Exactly solvable pieces for the spin-1/2 Heisenberg model on the diamond-decorated face-centred cubic lattice, J = (1, 1)

Spins 1/2 sit on the infinite face-centred cubic lattice with every bond replaced by a bonded pair of sites, each joined to both its ends. Its 3D cell has 13 sites (A, B1 to B12), and B1(0,−1,0) is B1 shifted by (0,−1,0) cells. Each cell's 30 bonds form two symmetry classes:
class 1, J₁ = 1: A–B1, A–B1(0,−1,0), A–B2, A–B2(0,1,1), A–B3, A–B3(1,0,1), A–B4, A–B4(1,−1,0), A–B5, A–B5(0,0,−1), A–B6, A–B6(1,−1,0), A–B7, A–B7(−1,0,0), A–B8, A–B8(0,1,1), A–B9, A–B9(−1,0,0), A–B10, A–B10(0,0,−1), A–B11, A–B11(1,0,1), A–B12, A–B12(0,−1,0) (making a connected net)
class 2, J₂ = 1: B1–B12, B2–B8, B3–B11, B4–B6, B5–B10, B7–B9 (making dimers)
H = Σ J Sᵢ·Sⱼ counts each bond once, with ħ = 1. Bound the ground-state energy per site, e.

Decimal bounds are rounded outwards (lower ones down, upper ones up). Gaps and percentages come from the printed numbers.

Let cₖ be the mean of ⟨S·S⟩ over class k. The classes have 24/13 and 6/13 bonds per site, so e = (24/13)c₁ + (6/13)c₂. An operator inequality on a small piece, averaged over its symmetry copies, constrains c₁ and c₂ in any state. Minimizing e under such constraints gives a lower bound. A piece's sites are numbered as listed, and a sum of spins shares its letter with its quantum number.

Single bonds allow −3/4 ≤ c₁, c₂ ≤ 1/4, so e ≥ −45/26, with the optimum c = (−3/4, −3/4).

Stars.
(a) On the three-arm star {B1, A, B12, A(0,1,0)}, K = S₂+S₃+S₄ and T = S₁+K give S₁·K = (1/2)T(T+1) − (1/2)K(K+1) − 3/8, with minimum −5/4 at (K, T) = (3/2, 1) (next −3/4 at (1/2, 0), then 1/4 at (1/2, 1)). Its bonds 1–2, 1–4 (class 1) and 1–3 (class 2) give 2c₁ + c₂ ≥ −5/4, which the last optimum's −9/4 violates.
(b) On the 24-arm star {A, B1, B2, B3, B4, B5, B6, B7, B8, B9, B10, B11, B12, B1(0,−1,0), B5(0,0,−1), B7(−1,0,0), B9(−1,0,0), B10(0,0,−1), B12(0,−1,0), B2(0,1,1), B3(1,0,1), B4(1,−1,0), B6(1,−1,0), B8(0,1,1), B11(1,0,1)}, K = S₂+…+S₂₅ and T = S₁+K give S₁·K = (1/2)T(T+1) − (1/2)K(K+1) − 3/8, with minimum −13/2 at (K, T) = (12, 23/2) (next −6 at (11, 21/2), then −11/2 at (10, 19/2)). Its 24 bonds of class 1 give 24c₁ ≥ −13/2, which the last optimum's −18 violates.
By (a) and (b), e = (6/13)(2c₁ + c₂) + (1/26)(24c₁) ≥ −15/26 − 1/4 = −43/52, now at c = (−13/48, −17/24).

Simplices.
(c) On the triangle {A, B1, B12}, T = S₁+S₂+S₃ gives S₁·S₂ + S₁·S₃ + S₂·S₃ = (1/2)T(T+1) − 9/8, with minimum −3/4 at T = 1/2 (next 3/4 at 3/2). Its bonds 1–2, 1–3 (class 1) and 2–3 (class 2) give 2c₁ + c₂ ≥ −3/4, which the last optimum's −5/4 violates.
By (b) and (c), e = (1/26)(24c₁) + (6/13)(2c₁ + c₂) ≥ −1/4 − 9/26 = −31/52, now at c = (−13/48, −5/24).

Complete multipartite pieces.
(d) On the square {A, A(1,0,0), B7, B9} (opposite corners first), K = S₁+S₂, L = S₃+S₄ and T = K+L give K·L = (1/2)T(T+1) − (1/2)L(L+1) − (1/2)K(K+1), with minimum −2 at (K, L, T) = (1, 1, 0) (next −1 at (1, 1, 1)). Its four bonds of class 1 give 4c₁ ≥ −2, which the last optimum's −13/12 satisfies.
They gain nothing, as c = (−13/48, −5/24) still satisfies the one inequality kept for these pieces.

Pieces with weighted inner bonds gain nothing, as c = (−13/48, −5/24) still satisfies all 7 inequalities kept for these pieces, which aren't listed here.

Trial states give upper bounds.
Put B1, B2, B3, B4, B5, B6, B7, B8, B9, B10, B11 and B12 down and A up in every cell. Then 24 of 24 and 0 of 6 bonds are antiparallel, so c = (−1/4, 1/4) and e ≤ −9/26 < −0.3461.
On each antiparallel bond, with i up and j down, now apply exp(−2iθ SˣᵢSʸⱼ), and write s = sin θ, u = cos θ. These gates commute, and a partner of spin S shortens a site's mean spin by u^(2S). Summing 2S over a site's partners gives m = 24 (A) and 2 (B1, B2, B3, B4, B5, B6, B7, B8, B9, B10, B11, B12). With g = uᵐ⁻¹, a gated bond's ⟨S·S⟩ is multiplied by gᵢgⱼ + s(gᵢ + gⱼ), and any other's by u^(2S) for each partner that its ends don't share:
  c₁ = −(1/4)u²⁴ − (1/4)su − (1/4)su²³
  c₂ = 1/4
At s = 0.08, c ≈ (−0.2700, 0.25) and e ≤ −0.3830.
Or isolate the bonds {A, B1}, {B2, B8}, {B3, B11}, {B4, B6}, {B5, B10} and {B7, B9}, repeated in every cell, and leave the other spin unpolarized. Rotation-averaged ground states make all other bonds vanish. So e ≤ (−6 × 3/4)/13 = −9/26 < −0.3461.

Each row keeps the pieces above it, except in the last column. Gaps run from the exact fractions above to the −0.3830 of the gated state, relative to its magnitude.
pieces added | inequalities kept for these pieces (the strongest for each left side) | e ≥ | gap | e ≥ from these and single bonds
single bonds | 4 | −1.7308 | 352% | −1.7308
stars | 3 | −0.8270 | 116% | −0.8270
simplices | 1 | −0.5962 | 56% | −0.8077
complete multipartite pieces | 1 | −0.5962 | 56% | −1.2693
pieces with weighted inner bonds | 7 | −0.5962 | 56% | −0.8077
The last column also rests on:
  4c₁ + 2c₂ ≥ −3/2, from weights 2 (3–4) and 1 (1–3, 1–4, 2–3, 2–4) on the braced square {A, A(1,0,0), B7, B9}
  for simplices, e = (6/13)(−c₂) + (12/13)(2c₁ + c₂) ≥ −3/26 − 9/13 = −21/26
  for complete multipartite pieces, e = (6/13)c₂ + (6/13)(4c₁) ≥ −9/26 − 12/13 = −33/26
  for pieces with weighted inner bonds, e = (6/13)(−c₂) + (6/13)(4c₁ + 2c₂) ≥ −3/26 − 9/13 = −21/26
Of the inequalities kept in all rows together, seven aren't printed above, as no bound in the table needs them.

So −0.5962 ≤ e ≤ −0.3830. The gated state leaves slack 0.0200 in (b) and 0.4600 in (c). Multiplied by 1/26 and 6/13, that is 0.4% and 99.6% of the gap of 0.2132. With e ≤ −0.3830, single bonds and the lettered inequalities force −0.271 ≤ c₁ ≤ −0.039; c₂ ≥ −0.671.